Counting the levels of a power-law potential

In the continuum in three dimensions, H = −∇² + V(r) (ħ = 1, mass ½), with V(r) = r^(5/2). For E = 17, 12 and 8, limit the number N(ℓ) of levels below E with angular momentum ℓ, and the total Σ(2ℓ + 1)N(ℓ).

Limits and their constants are rounded outwards to the digits shown (lower ones down, upper ones up), before being turned into whole counts. The tables' limits and the percentages come from the printed numbers.

In t = ln r, N(ℓ) counts the levels of −d²/dt² − q below −λ², where λ = ℓ + ½ and q = r²(E − V). At E = 17, q = 17r² − r^(9/2), which peaks at r ≈ 2.2 and vanishes at 3.11. As q ≤ 47.63 ≤ 7.5², only ℓ ≤ 6 can count (Hardy). Each nodal interval needs its own share of ∫q₊^p dt, where q₊ = max(q, 0) (Bargmann for p = 1, otherwise Glaser–Martin–Grosse–Thirring):
∫q₊ dt ≈ 45.552, times 1/2, gives N ≤ 22.78/λ
∫q₊² dt ≈ 1436.5, times 3/16, gives N ≤ 269.4/λ³
∫q₊⁴ dt ≈ 2225200, times 945/8192, gives N ≤ 256700/λ⁷
∫√q₊ dt ≈ 10.470, times 2/π, gives N ≤ 6.67, as V is monotonic (Calogero–Cohn)
Solvable wells in t, with y ∝ r^b, give both limits. Morse's c + A(2y − y²) has ⌈(√A − √(λ² − c))/|b| − ½⌉ levels. A negative count means none. Interval arithmetic proves:
(a) Aimed at ℓ = 4, y = (r/2.2)^(5/2) allows q ≥ −0.64 + 48(2y − y²), so N ≥ ⌈2.271 − 2√(λ² + 0.64)/5⌉.
(b) Aimed at ℓ = 0, y = (r/2.3)^(5/2) allows q ≥ 47(2y − y²), so N ≥ ⌈2.242 − 2λ/5⌉.
(c) Aimed at ℓ = 4, y = (r/2.3)² allows q ≤ 0.25 + 48(2y − y²), so N ≤ ⌈2.965 − √(λ² − 0.25)/2⌉ for λ² > 0.25.
(d) Aimed at ℓ = 0, y = (r/2.2)² allows q ≤ 50(2y − y²), so N ≤ ⌈3.036 − λ/2⌉.
The table has the three integral limits that depend on λ, which are to be rounded down, and the lettered ones, which are to be rounded up. Then come the range that all the limits prove, Calogero and Cohn's included, and the true N from a validated node count.
ℓ | p=1 | p=2 | p=4 | (a) | (b) | (c) | (d) | proved | N
0 | 45.6 | 2160 | 32900000 | 1.89 | 2.04 | none | 2.79 | 3 | 3
1 | 15.2 | 79.9 | 15100 | 1.59 | 1.64 | 2.26 | 2.29 | 2–3 | 3
2 | 9.12 | 17.3 | 421 | 1.22 | 1.24 | 1.75 | 1.79 | 2 | 2
3 | 6.51 | 6.29 | 39.9 | 0.83 | 0.84 | 1.24 | 1.29 | 1–2 | 2
4 | 5.07 | 2.96 | 6.87 | 0.44 | 0.44 | 0.73 | 0.79 | 1 | 1
5 | 4.15 | 1.62 | 1.69 | 0.04 | 0.04 | 0.23 | 0.29 | 1 | 1
6 | 3.51 | 0.99 | 0.53 | −0.35 | −0.36 | −0.27 | −0.21 | 0 | 0
The total, 56, is bracketed by 3 + 6 + 10 + 7 + 9 + 11 = 46 and 3 + 9 + 10 + 14 + 9 + 11 = 56. For ℓ ≤ 6, Bargmann alone allows 305, and all the integrals 125. Numerically, as λ rises from ½, N drops at λ ≈ 1.68, 3.74 and 5.84. These have Σλ ≈ 11.26 and Σλ³ ≈ 256.2, which are 49% and 95% of their Lieb–Thirring limits, 22.78 and 269.4.

At E = 12, q = 12r² − r^(9/2), which peaks at r ≈ 2.0 and vanishes at 2.70. As q ≤ 25.44 ≤ 5.5², only ℓ ≤ 4 can count. The integrals are about 24.335, 409.96, 181240 and 7.6523, so N ≤ 12.17/λ, 76.87/λ³, 20910/λ⁷ and 4.88.
(a) Aimed at ℓ = 0, y = (r/2)^(5/2) allows q ≥ 25(2y − y²), so N ≥ ⌈1.500 − 2λ/5⌉.
(b) Aimed at ℓ = 0, y = (r/2)² allows q ≤ 26(2y − y²), so N ≤ ⌈2.050 − λ/2⌉.
ℓ | p=1 | p=2 | p=4 | (a) | (b) | proved | N
0 | 24.4 | 615 | 2680000 | 1.30 | 1.80 | 2 | 2
1 | 8.12 | 22.8 | 1230 | 0.90 | 1.30 | 1–2 | 2
2 | 4.87 | 4.92 | 34.3 | 0.50 | 0.80 | 1 | 1
3 | 3.48 | 1.80 | 3.25 | 0.10 | 0.30 | 1 | 1
4 | 2.71 | 0.85 | 0.56 | −0.30 | −0.20 | 0 | 0
The total, 20, is bracketed by 2 + 3 + 5 + 7 = 17 and 2 + 6 + 5 + 7 = 20.

At E = 8, q = 8r² − r^(9/2), which peaks at r ≈ 1.7 and vanishes at 2.30. As q ≤ 12.27 ≤ 4.5², only ℓ ≤ 3 can count. The integrals are about 11.729, 95.240, 9781.2 and 5.3126, so N ≤ 5.865/λ, 17.86/λ³, 1129/λ⁷ and 3.39.
(a) Aimed at ℓ = 0, y = (r/1.7)^(5/2) allows q ≥ 12(2y − y²), so N ≥ ⌈0.885 − 2λ/5⌉.
(b) Aimed at ℓ = 0, y = (r/1.7)² allows q ≤ 13(2y − y²), so N ≤ ⌈1.303 − λ/2⌉.
ℓ | p=1 | p=2 | p=4 | (a) | (b) | proved | N
0 | 11.8 | 143 | 145000 | 0.68 | 1.06 | 1–2 | 1
1 | 3.91 | 5.30 | 66.1 | 0.28 | 0.56 | 1 | 1
2 | 2.35 | 1.15 | 1.85 | −0.12 | 0.06 | 0–1 | 0
3 | 1.68 | 0.42 | 0.18 | −0.52 | −0.44 | 0 | 0
The total, 4, is bracketed by 1 + 3 = 4 and 2 + 3 + 5 = 10.